Building a superpotential for a Coulomb potential with an exponential core, one function at a time

In the continuum in three dimensions, H = −½∇² + V(r) in atomic units, with V(r) = −1/r + 10e^(−0.5r). Bound the lowest level E with ℓ = 0 and with ℓ = 1 by factorizing H. Errors are relative to the binding energy.

Bounds are rounded outwards (lower ones down, upper ones up). Errors come from the printed numbers, unless stated otherwise.

For ℓ = 0 and any φ(r), let A = d/dr − 1/r + φ. On reduced radial functions H = ½A†A + L, where L = V + ½(φ′ + 2φ/r − φ²), so E ≥ inf L (Barta), as A†A ≥ 0. If the solution of Au = 0 has a finite norm and energy, it gives the upper bound ⟨L⟩. Maximizing inf L is a convex problem. Of 27 candidate terms, each step adds the one that does best and can be rounded and proved in interval arithmetic, with near ties going to the shorter formula. A few of the others, picked by rank, are compared with it, using unrounded and uncertified optima. The tables give each step's bounds, L at a few radii, and the time to round and prove the lower bound. Errors are measured from the middle of the node count's interval.

1. Alone, 1/√r leaves an error of 37%. Using 1/r instead would make it about the same, and using e^(−0.2r) instead would make it 1.3 times as large. With φ = 0.2/√r, L = 0.15/r^(3/2) − 1.02/r + 10e^(−0.5r) ≥ −0.061, tightest at r ≈ 14. Here u = r exp(−0.4√r).
2. Adding r e^(−0.2r) removes 80% of the error. That gain would be 98% as large with r e^(−0.01r²), 68% with r/(25 + r²) and under 1% with 1/r. With φ = 1.24/√r − 0.36r e^(−0.2r), L = 0.93/r^(3/2) − 1.7688/r − 0.54e^(−0.2r) + 0.4464√r e^(−0.2r) + 0.036r e^(−0.2r) − 0.0648r²e^(−0.4r) + 10e^(−0.5r) ≥ −0.0477, tightest at r ≈ 13 and 25. Here u = r exp(−2.48√r − 9e^(−0.2r) − 1.8r e^(−0.2r)).
3. Adding e^(−0.2r) removes 67% of the error. That gain would be 61% as large with r e^(−0.04r²), 22% with 1/(20 + r) and under 1% with 1/r. With φ = 1/√r − 0.16r e^(−0.2r) − 2.23e^(−0.2r), L = 0.75/r^(3/2) − 1.5/r − 2.23e^(−0.2r)/r + 2.23e^(−0.2r)/√r − 0.017e^(−0.2r) + 0.16√r e^(−0.2r) + 0.016r e^(−0.2r) − 2.48645e^(−0.4r) − 0.3568r e^(−0.4r) − 0.0128r²e^(−0.4r) + 10e^(−0.5r) ≥ −0.0455, tightest at r ≈ 12 and 21.
4. Adding 1/(5 + r) removes 90% of the error. That gain would be 95% as large with e^(−0.05r). With φ = 4.8/√r + 0.162r e^(−0.2r) − 2.87e^(−0.2r) − 23.908/(5 + r), φ′ = −2.4/r^(3/2) + 0.0324(5 − r)e^(−0.2r) + 0.574e^(−0.2r) + 23.908/(5 + r)² and L ≥ −0.04452, tightest at r ≈ 12 and 19.
5. Adding r/(100 + r²) removes 94% of the error. That gain would be 93% as large with e^(−0.02r). With φ = 4.44/√r + 0.072r e^(−0.2r) + 0.05e^(−0.2r) − 38.284/(5 + r) + 15.8818r/(100 + r²), φ′ = −2.22/r^(3/2) + 0.0144(5 − r)e^(−0.2r) − 0.01e^(−0.2r) + 38.284/(5 + r)² − 15.8818(10 + r)(r − 10)/(100 + r²)² and L ≥ −0.0444188, tightest at r ≈ 10, 16 and 25.

A validated node count gives −0.0444119360 < E < −0.0444119358.
step | lower | error | upper | error | L(9) | L(13) | L(17) | L(23) | L(30) | time
1 | −0.061 | 37% | −0.0005 | 99% | 0.0033 | −0.0602 | −0.0558 | −0.0429 | −0.0331 | 10 ms
2 | −0.0477 | 7.4% | −0.0323 | 27% | −0.0088 | −0.0474 | −0.0458 | −0.0474 | −0.0463 | 40 ms
3 | −0.0455 | 2.4% | −0.04420 | 0.48% | −0.0296 | −0.0454 | −0.0449 | −0.0451 | −0.0414 | 70 ms
4 | −0.04452 | 0.24% | −0.0444101 | 0.0041% | −0.04283 | −0.04448 | −0.04450 | −0.04440 | −0.04420 | 0.1 s
5 | −0.0444188 | 0.015% | −0.044411887 | 0.00011% | −0.0443546 | −0.0444150 | −0.0444180 | −0.0444182 | −0.0443936 | 0.2 s

Refitting without one term multiplies the final unrounded error by 300 (1/√r), 5.3 (r e^(−0.2r)), 1.0 (e^(−0.2r)), 48 (1/(5 + r)) and 16 (r/(100 + r²)). At step 5 the dual optimum (uncertified), the lowest-energy distribution that these terms can't rule out, puts probabilities 0.10, 0.61 and 0.29 at r ≈ 10.4, 16.1 and 24.6. Its ⟨r⟩ ≈ 18.0 and ⟨V⟩ ≈ −0.0518 compare with the true 18.0 and −0.0518.

For ℓ = 1, L = V + ½(φ′ + 4φ/r − φ²).

1. Alone, 1/√r leaves an error of 34%. Using 1/(5 + r) instead would make it 1.1 times as large, and using 1/r instead would make it 1.1 times as large. With φ = 0.5/√r, L = 0.875/r^(3/2) − 1.125/r + 10e^(−0.5r) ≥ −0.0547, tightest at r ≈ 14. Here u = r² exp(−√r).
2. Adding r e^(−0.2r) removes 82% of the error. That gain would be 97% as large with r e^(−0.01r²). With φ = 1.3/√r − 0.32r e^(−0.2r), L = 2.275/r^(3/2) − 1.845/r − 0.8e^(−0.2r) + 0.416√r e^(−0.2r) + 0.032r e^(−0.2r) − 0.0512r²e^(−0.4r) + 10e^(−0.5r) ≥ −0.0433, tightest at r ≈ 13. Here u = r² exp(−2.6√r − 8e^(−0.2r) − 1.6r e^(−0.2r)).
3. Adding e^(−0.2r) removes 67% of the error. That gain would be 62% as large with r/(100 + r²). With φ = 1.06/√r − 0.1r e^(−0.2r) − 2.53e^(−0.2r), L = 1.855/r^(3/2) − 1.5618/r − 5.06e^(−0.2r)/r + 2.6818e^(−0.2r)/√r + 0.003e^(−0.2r) + 0.106√r e^(−0.2r) + 0.01r e^(−0.2r) − 3.20045e^(−0.4r) − 0.253r e^(−0.4r) − 0.005r²e^(−0.4r) + 10e^(−0.5r) ≥ −0.04161, tightest at r ≈ 12 and 20.

A validated node count gives −0.040794 < E < −0.040793.
step | lower | error | upper | error | L(9) | L(14) | L(18) | L(24) | L(30) | time
1 | −0.0547 | 34% | 0.0056 | 114% | 0.0185 | −0.0545 | −0.0498 | −0.0394 | −0.0322 | 9 ms
2 | −0.0433 | 6.1% | −0.0372 | 8.8% | −0.0013 | −0.0431 | −0.0418 | −0.0430 | −0.0419 | 40 ms
3 | −0.04161 | 2.0% | −0.04065 | 0.35% | −0.03170 | −0.04116 | −0.04136 | −0.04102 | −0.03788 | 70 ms

At step 3 the dual optimum (uncertified), the lowest-energy distribution that these terms can't rule out, puts probabilities 0.24 and 0.76 at r ≈ 12.0 and 20.4. Its ⟨r⟩ ≈ 18.4 and ⟨V⟩ ≈ −0.0510 compare with the true 18.8 and −0.0510.

These factorizations alone put the excitation energy between 0.00280 and 0.00377.